Completing the square for a quartic potential on the line

(a) A particle on the line has H = −d²/dx² + V with V = x⁴ − x²/2 − 2|x| (ħ²/2m = 1). E₀ is its lowest energy. Bound E₀ from below by factorizing H, and from above by a trial state.
(b) As in (a), with V = 4x⁴ − x²/2 − 2|x|.
(c) As in (a), with V = 9x⁴ − x²/2 − 2|x|.

Bounds are rounded outwards (lower ones down, upper ones up). Gaps, and the percentages by which bounds miss, come from the rounded numbers as printed.

(a) The ground state has no node, so work among even states. By symmetry all formulas are written for x > 0.

For real W(x), integrating ‖ψ′ + Wψ‖² by parts gives H = A†A + U, with A = d/dx + W and U = V + W′ − W² (W(0) = 0 leaves no boundary term). As A†A ≥ 0, E₀ ≥ inf U, and a number lies under U if the difference can be written with no negative term.

With W = ax², U = (1 − a²)x⁴ − x²/2 + (2a − 2)x, and inf U is largest near a = 0.843. For W = 4x²/5,
  W′ = 8x/5 and W² = 16x⁴/25
  U = 9x⁴/25 − x²/2 − 2x/5
  U + 14/25 = 9x⁴/25 − x²/2 − 2x/5 + 14/25 = (9/25)(x² − 1)² + (1/5)(x − 1)² + x²/50 ≥ 0
so E₀ ≥ −14/25 = −0.56.

With W = bx² + ax, U = (1 − b²)x⁴ − 2abx³ − (a² + 1/2)x² + (2b − 2)x + a, and inf U is largest near a = −0.208 and b = 1.00. For W = x² − x/4,
  W′ = 2x − 1/4 and W² = x⁴ − x³/2 + x²/16
  U = x³/2 − 9x²/16 − 1/4
  U + 91/256 = x³/2 − 9x²/16 + 27/256 = (x − 3/4)²(x/2 + 3/16) ≥ 0
so E₀ ≥ −91/256 > −0.356.

Upper bound. The mean energy of any trial state is at least E₀. The state ψ = e^(−a²x²/2) has ⟨xⁿ⁺²⟩/⟨xⁿ⟩ = (n + 1)/(2a²) and ⟨x⟩ = 1/(√π·a), and kinetic energy a²/2. So ⟨H⟩ = a²/2 + 3/(4a⁴) − 1/(4a²) − 2/(√π·a), which has a minimum near a = 1.03, and a = 1 gives E₀ ≤ 1/2 + 3/4 − 1/4 − 2/√π = 1 − 2/√π < −0.128.

So −0.356 ≤ E₀ ≤ −0.128, a gap of 18% of the zero-point energy (1.29). Numerically (uncertified) E₀ ≈ −0.2611. On the same scale the lower bounds −0.560 and −0.356 miss it by 23% and 7.4%, and the upper by 10%. In the numerical state, and for the last W, ⟨A†A⟩ makes up 4% of E₀ + 91/256 and ⟨U + 91/256⟩ the other 96%.

(b) With W = ax², U = (4 − a²)x⁴ − x²/2 + (2a − 2)x, and inf U is largest near a = 2.00. For W = x²,
  W′ = 2x and W² = x⁴
  U = 3x⁴ − x²/2
  U + 1/48 = 3x⁴ − x²/2 + 1/48 = 3(x² − 1/12)² ≥ 0
so E₀ ≥ −1/48 > −0.021.

With W = bx² + ax, U = (4 − b²)x⁴ − 2abx³ − (a² + 1/2)x² + (2b − 2)x + a, and inf U is largest near a = 0.628 and b = 1.40. For W = 11x²/8 + 5x/8,
  W′ = 11x/4 + 5/8 and W² = 121x⁴/64 + 55x³/32 + 25x²/64
  U = 135x⁴/64 − 55x³/32 − 57x²/64 + 3x/4 + 5/8
  U − 5/8 = 135x⁴/64 − 55x³/32 − 57x²/64 + 3x/4 = x(x − 3/4)²(135x/64 + 7477/7168) + (2883/7168)x(x − 79/124)² ≥ 0
so E₀ ≥ 5/8 = 0.625.

Upper bound. The state ψ = e^(−a²x²/2) has ⟨xⁿ⁺²⟩/⟨xⁿ⟩ = (n + 1)/(2a²) and ⟨x⟩ = 1/(√π·a), and kinetic energy a²/2. So ⟨H⟩ = a²/2 + 3/a⁴ − 1/(4a²) − 2/(√π·a), which has a minimum near a = 1.41, and a = 3/2 gives E₀ ≤ 9/8 + 16/27 − 1/9 − 4/(3√π) < 0.855.

So 0.625 ≤ E₀ ≤ 0.855, a gap of 14% of the zero-point energy (1.63). Numerically (uncertified) E₀ ≈ 0.7430. On the same scale the lower bounds −0.021 and 0.625 miss it by 47% and 7.2%, and the upper by 6.9%. In the numerical state, and for the last W, ⟨A†A⟩ makes up 5% of E₀ − 5/8 and ⟨U − 5/8⟩ the other 95%.

(c) With W = ax, U = 9x⁴ − (a² + 1/2)x² − 2x + a, and inf U is largest near a = 1.71. For W = 2x,
  W′ = 2 and W² = 4x²
  U = 9x⁴ − 9x²/2 − 2x + 2
  U − 1/3 = 9x⁴ − 9x²/2 − 2x + 5/3 = (x − 7/12)²(9x² + 21x/2 + 71/16) + (1/4)(x − 19/24)² ≥ 0
so E₀ ≥ 1/3 > 0.33.

With W = bx² + ax, U = (9 − b²)x⁴ − 2abx³ − (a² + 1/2)x² + (2b − 2)x + a, and inf U is largest near a = 1.23 and b = 1.74. For W = 33x²/20 + 5x/4,
  W′ = 33x/10 + 5/4 and W² = 1089x⁴/400 + 33x³/8 + 25x²/16
  U = 2511x⁴/400 − 33x³/8 − 33x²/16 + 13x/10 + 5/4
  U − 19/16 = (x − 5/8)²(2511x²/400 + 1191x/320 + 141/1024) + 187x/10240 + 571/65536 ≥ 0
so E₀ ≥ 19/16 > 1.18.

Upper bound. The state ψ = e^(−a²x²/2) has ⟨xⁿ⁺²⟩/⟨xⁿ⟩ = (n + 1)/(2a²) and ⟨x⟩ = 1/(√π·a), and kinetic energy a²/2. So ⟨H⟩ = a²/2 + 27/(4a⁴) − 1/(4a²) − 2/(√π·a), which has a minimum near a = 1.65, and a = 5/3 gives E₀ ≤ 25/18 + 2187/2500 − 9/100 − 6/(5√π) < 1.50.

So 1.18 ≤ E₀ ≤ 1.50, a gap of 16% of the zero-point energy (2.06). Numerically (uncertified) E₀ ≈ 1.415. On the same scale the lower bounds 0.33 and 1.18 miss it by 53% and 11%, and the upper by 4.1%. In the numerical state, and for the last W, ⟨A†A⟩ makes up 5% of E₀ − 19/16 and ⟨U − 19/16⟩ the other 95%.